The order of the levels of the attractive Hellmann potential

In the continuum in three dimensions, H = −½∇² + V(r) in atomic units, with V(r) = −(1 + 0.5e^(−0.2r))/r. A level's label starts with its number of radial nodes plus ℓ + 1. In what order do the lowest levels come, and how short a proof does each step have?

Bounds are rounded outwards (lower ones down, upper ones up), and each staircase's heights away from the curve that it bounds, sometimes with an extra margin. Gaps between levels come from the printed numbers.

At a fixed energy ε, w = √r times the radial function obeys w″ = Qw in the variable ln r, with Q = (ℓ + ½)² + 2r²(V − ε). By Sturm's theorem its zeros count the sector's levels below ε, and raising Q can only remove zeros. So a staircase above Q can prove that one level is below ε, and a staircase below Q that the next is above. The table lists consecutive levels from a validated integration, with the running number of states, not counting spin. It then gives the gap to the next level, between the middles of their intervals and relative to the lower one's binding energy, a separating ε, and the fewest steps found for the two staircases, with at most 60 each and round radii.

level | E between | states | gap | ε | steps
1s | −1.035 and −1.034 | 1 | 80% | −0.5 | 5 + 4
2s | −0.21187 and −0.21186 | 2 | 1.9% | – | none found
2p | −0.20785 and −0.20784 | 5 | 63% | −0.14 | 6 + 6
3s | −0.07790 and −0.07789 | 6 | 2.8% | – | none found
3p | −0.07573 and −0.07572 | 9 | 5.7% | – | none found
3d | −0.07144 and −0.07143 | 14 | 45% | −0.06 | 8 + 8
4s | −0.03935 and −0.03934 | 15 | 2.6% | – | none found
4p | −0.03831 and −0.03830 | 18 | 5.1% | – | none found
4d | −0.03636 and −0.03635 | 23 | – | – | –

On a step of height ±k², let a be k times its length in ln r. Then y = w′/w becomes k(y + k tanh a)/(k + y tanh a) for +k², and k(y − k tan a)/(k + y tan a) for −k². A finite first step starts w at y = k, and the last step adds a zero if it's entered with y < −k. A wall is an infinitely high step, which starts w at zero or ends the count. Each row gives the radius where a step ends, its height (proved in interval arithmetic), a, the new y and the zeros so far. The proof itself uses unrounded a and y.

For 1s < −0.5, Q = 0.25 − 2r + r² − r e^(−0.2r), and a staircase above Q must give at least one zero:
r | height | a | y | zeros
0.24 | 0.26 | – | 0.5099 | 0
0.51 | −0.4 | 0.4767 | 0.1294 | 0
2.05 | −0.97 | 1.370 | −2.864 | 0
3.8 | 5.32 | 1.423 | 7.689 | 1
∞ | wall | – | – | 1

For 2s > −0.5, Q = 0.25 − 2r + r² − r e^(−0.2r), and a staircase below Q must give at most one zero:
r | height | a | y | zeros
0.071 | 0.04 | – | 0.2000 | 0
0.26 | −0.45 | 0.8707 | −0.4404 | 0
3.1 | −1.67 | 3.203 | −0.5309 | 1
∞ | 1.99 | – | k ≈ 1.411 | 1

For 2p < −0.14, Q = 2.25 − 2r + 0.28r² − r e^(−0.2r), and a staircase above Q must give at least one zero:
r | height | a | y | zeros
1.2 | 2.26 | – | 1.503 | 0
2.2 | −0.69 | 0.5035 | 0.5237 | 0
5.4 | −2.21 | 1.335 | −2.296 | 0
7.2 | 0.66 | 0.2337 | −6.005 | 0
12 | 17.49 | 2.136 | 4.889 | 1
∞ | wall | – | – | 1

For 3s > −0.14, Q = 0.25 − 2r + 0.28r² − r e^(−0.2r), and a staircase below Q must give at most two zeros:
r | height | a | y | zeros
0.067 | 0.05 | – | 0.2236 | 0
0.21 | −0.36 | 0.6854 | −0.2047 | 0
0.47 | −1.06 | 0.8294 | −1.698 | 0
1.75 | −3.63 | 2.505 | −0.1739 | 1
8.6 | −5.09 | 3.592 | −1.314 | 2
∞ | 2.21 | – | k ≈ 1.487 | 2

For 3d < −0.06, Q = 6.25 − 2r + 0.12r² − r e^(−0.2r), and a staircase above Q must give at least one zero:
r | height | a | y | zeros
2.1 | 6.26 | – | 2.502 | 0
3.3 | 1.2 | 0.4951 | 1.468 | 0
4.4 | −0.74 | 0.2475 | 0.8737 | 0
5.7 | −2.05 | 0.3706 | 0.2565 | 0
10 | −3.07 | 0.9849 | −1.953 | 0
13.5 | 0.22 | 0.1408 | −4.518 | 0
20.5 | 15.35 | 1.637 | 12.85 | 1
∞ | wall | – | – | 1

For 4s > −0.06, Q = 0.25 − 2r + 0.12r² − r e^(−0.2r), and a staircase below Q must give at most three zeros:
r | height | a | y | zeros
0.06 | 0.07 | – | 0.2646 | 0
0.165 | −0.24 | 0.4956 | −0.0001960 | 0
0.32 | −0.68 | 0.5462 | −0.5016 | 0
0.61 | −1.47 | 0.7822 | −2.897 | 0
2.3 | −5.17 | 3.018 | −2.256 | 1
14.5 | −9.69 | 5.732 | −0.2355 | 3
19 | −4.32 | 0.5618 | −1.662 | 3
∞ | 5.14 | – | k ≈ 2.267 | 3